Conserved strings in an Ising model with transverse fields on some sites on the complete bipartite graph of 2 + 3 sites

Each site has a spin ½ with Pauli matrices X, Y, Z, and a string is a product of these. Find the lowest eigenvalue E₀, and the next, of
  (a) H = −4Z₁Z₃ − 4Z₁Z₄ − 4Z₁Z₅ − 4Z₂Z₃ − 4Z₂Z₄ − 4Z₂Z₅ − 3X₃ − X₅
  (b) H = Z₁Z₃ + Z₁Z₄ + Z₁Z₅ + Z₂Z₃ + Z₂Z₄ + Z₂Z₅ − 4X₂
  (c) H = Z₁Z₃ + Z₁Z₄ + Z₁Z₅ + Z₂Z₃ + Z₂Z₄ + Z₂Z₅ − X₄
  (d) H = Z₁Z₃ + Z₁Z₄ + Z₁Z₅ + Z₂Z₃ + Z₂Z₄ + Z₂Z₅ − 2X₃

Lower bounds are rounded down. Percentages come from the rounded numbers as printed.

(a) A sum Σ aP of mutually anticommuting strings squares to Σ a², so it is at least −√(Σ a²). Splitting the terms into such groups,
  −3X₃ − 4Z₁Z₃ ≥ −√(9 + 16) = −5
  −X₅ − 4Z₁Z₅ ≥ −√(1 + 16) = −√17
  −4Z₂Z₃ − 4Z₁Z₄ − 4Z₂Z₄ − 4Z₂Z₅ ≥ −16 (term by term)
and E₀ ≥ −21 − √17 ≥ −25.1232.

The independent strings q₁ = Z₁Z₂ and q₂ = Z₁Z₄ commute with each other and with every term, so each can be set to ±1. Since Z₂Z₃ = q₁·Z₁Z₃, Z₂Z₅ = q₁·Z₁Z₅, Z₁Z₄ = q₂, Z₂Z₄ = q₁q₂,
  H = −4q₂ − 4q₁q₂ + (−4 − 4q₁)Z₁Z₃ − 3X₃ + (−4 − 4q₁)Z₁Z₅ − X₅.
Here Z₁Z₃ and X₃ anticommute, and Z₁Z₅ and X₅ anticommute, while the two groups commute. In a sector both groups and their product are traceless, so each gives a square root with either sign.

Each row is a sector. Its lowest level is the constant, if any, minus the length of each vector of coefficients.
q₁ q₂ | constant | coefficients of Z₁Z₃, X₃ | coefficients of Z₁Z₅, X₅ | lowest level
+ + | −8 | (−8, −3) | (−8, −1) | −8 − √65 − √73 ≈ −24.606
+ − | 8 | (−8, −3) | (−8, −1) | 8 − √65 − √73 ≈ −8.606
− + | 0 | (0, −3) | (0, −1) | −4
− − | 0 | (0, −3) | (0, −1) | −4

Each choice of the q's and of the roots' signs holds two states. So E₀ = −8 − √65 − √73 ≈ −24.6063, with two states. The next level is 8 − √65 − √73, and the gap is 16. The first bound was 2.1% too low.

(b) Grouping the terms,
  −4X₂ + Z₂Z₃ ≥ −√(16 + 1) = −√17
  Z₁Z₃ + Z₁Z₄ + Z₂Z₄ + Z₁Z₅ + Z₂Z₅ ≥ −5 (term by term)
and E₀ ≥ −5 − √17 ≥ −9.1232.

The independent strings q₁ = Z₁Z₃, q₂ = Z₁Z₄ and q₃ = Z₁Z₅ commute with each other and with every term, so each can be set to ±1. Since Z₂Z₄ = q₁q₂·Z₂Z₃, Z₂Z₅ = q₁q₃·Z₂Z₃, Z₁Z₃ = q₁, Z₁Z₄ = q₂, Z₁Z₅ = q₃,
  H = q₁ + q₂ + q₃ + (1 + q₁q₂ + q₁q₃)Z₂Z₃ − 4X₂.
Here Z₂Z₃ and X₂ anticommute. In a sector their sum is traceless, and gives a square root with either sign.

q₁ q₂ q₃ | constant | coefficients of Z₂Z₃, X₂ | lowest level
+ + + | 3 | (3, −4) | −2
+ + − | 1 | (1, −4) | 1 − √17 ≈ −3.123
+ − + | 1 | (1, −4) | 1 − √17 ≈ −3.123
+ − − | −1 | (−1, −4) | −1 − √17 ≈ −5.123
− + + | 1 | (−1, −4) | 1 − √17 ≈ −3.123
− + − | −1 | (1, −4) | −1 − √17 ≈ −5.123
− − + | −1 | (1, −4) | −1 − √17 ≈ −5.123
− − − | −3 | (3, −4) | −8

Each choice of the q's and of the roots' signs holds two states. So E₀ = −8, with two states. The next level is −1 − √17, and the gap is 7 − √17 ≈ 2.8769. The first bound was 14% too low.

(c) Grouping the terms,
  −X₄ + Z₁Z₄ ≥ −√(1 + 1) = −√2
  Z₁Z₃ + Z₂Z₃ + Z₂Z₄ + Z₁Z₅ + Z₂Z₅ ≥ −5 (term by term)
and E₀ ≥ −5 − √2 ≥ −6.4143.

The independent strings q₁ = Z₁Z₂, q₂ = Z₁Z₃ and q₃ = Z₁Z₅ commute with each other and with every term, so each can be set to ±1. Since Z₂Z₄ = q₁·Z₁Z₄, Z₁Z₃ = q₂, Z₁Z₅ = q₃, Z₂Z₃ = q₁q₂, Z₂Z₅ = q₁q₃,
  H = q₂ + q₃ + q₁q₂ + q₁q₃ + (1 + q₁)Z₁Z₄ − X₄.
Here Z₁Z₄ and X₄ anticommute. In a sector their sum is traceless, and gives a square root with either sign.

q₁ q₂ q₃ | constant | coefficients of Z₁Z₄, X₄ | lowest level
+ + + | 4 | (2, −1) | 4 − √5 ≈ 1.764
+ + − | 0 | (2, −1) | −√5 ≈ −2.236
+ − + | 0 | (2, −1) | −√5 ≈ −2.236
+ − − | −4 | (2, −1) | −4 − √5 ≈ −6.236
− + + | 0 | (0, −1) | −1
− + − | 0 | (0, −1) | −1
− − + | 0 | (0, −1) | −1
− − − | 0 | (0, −1) | −1

Each choice of the q's and of the roots' signs holds two states. So E₀ = −4 − √5 ≈ −6.2361, with two states. The next level is −√5, and the gap is 4. The first bound was 2.9% too low.

(d) Grouping the terms,
  −2X₃ + Z₁Z₃ ≥ −√(4 + 1) = −√5
  Z₂Z₃ + Z₁Z₄ + Z₂Z₄ + Z₁Z₅ + Z₂Z₅ ≥ −5 (term by term)
and E₀ ≥ −5 − √5 ≥ −7.2361.

The independent strings q₁ = Z₁Z₂, q₂ = Z₁Z₄ and q₃ = Z₁Z₅ commute with each other and with every term, so each can be set to ±1. Since Z₂Z₃ = q₁·Z₁Z₃, Z₁Z₄ = q₂, Z₁Z₅ = q₃, Z₂Z₄ = q₁q₂, Z₂Z₅ = q₁q₃,
  H = q₂ + q₃ + q₁q₂ + q₁q₃ + (1 + q₁)Z₁Z₃ − 2X₃.
Here Z₁Z₃ and X₃ anticommute. In a sector their sum is traceless, and gives a square root with either sign.

q₁ q₂ q₃ | constant | coefficients of Z₁Z₃, X₃ | lowest level
+ + + | 4 | (2, −2) | 4 − 2√2 ≈ 1.172
+ + − | 0 | (2, −2) | −2√2 ≈ −2.828
+ − + | 0 | (2, −2) | −2√2 ≈ −2.828
+ − − | −4 | (2, −2) | −4 − 2√2 ≈ −6.828
− + + | 0 | (0, −2) | −2
− + − | 0 | (0, −2) | −2
− − + | 0 | (0, −2) | −2
− − − | 0 | (0, −2) | −2

Each choice of the q's and of the roots' signs holds two states. So E₀ = −4 − 2√2 ≈ −6.8284, with two states. The next level is −2√2, and the gap is 4. The first bound was 6.0% too low.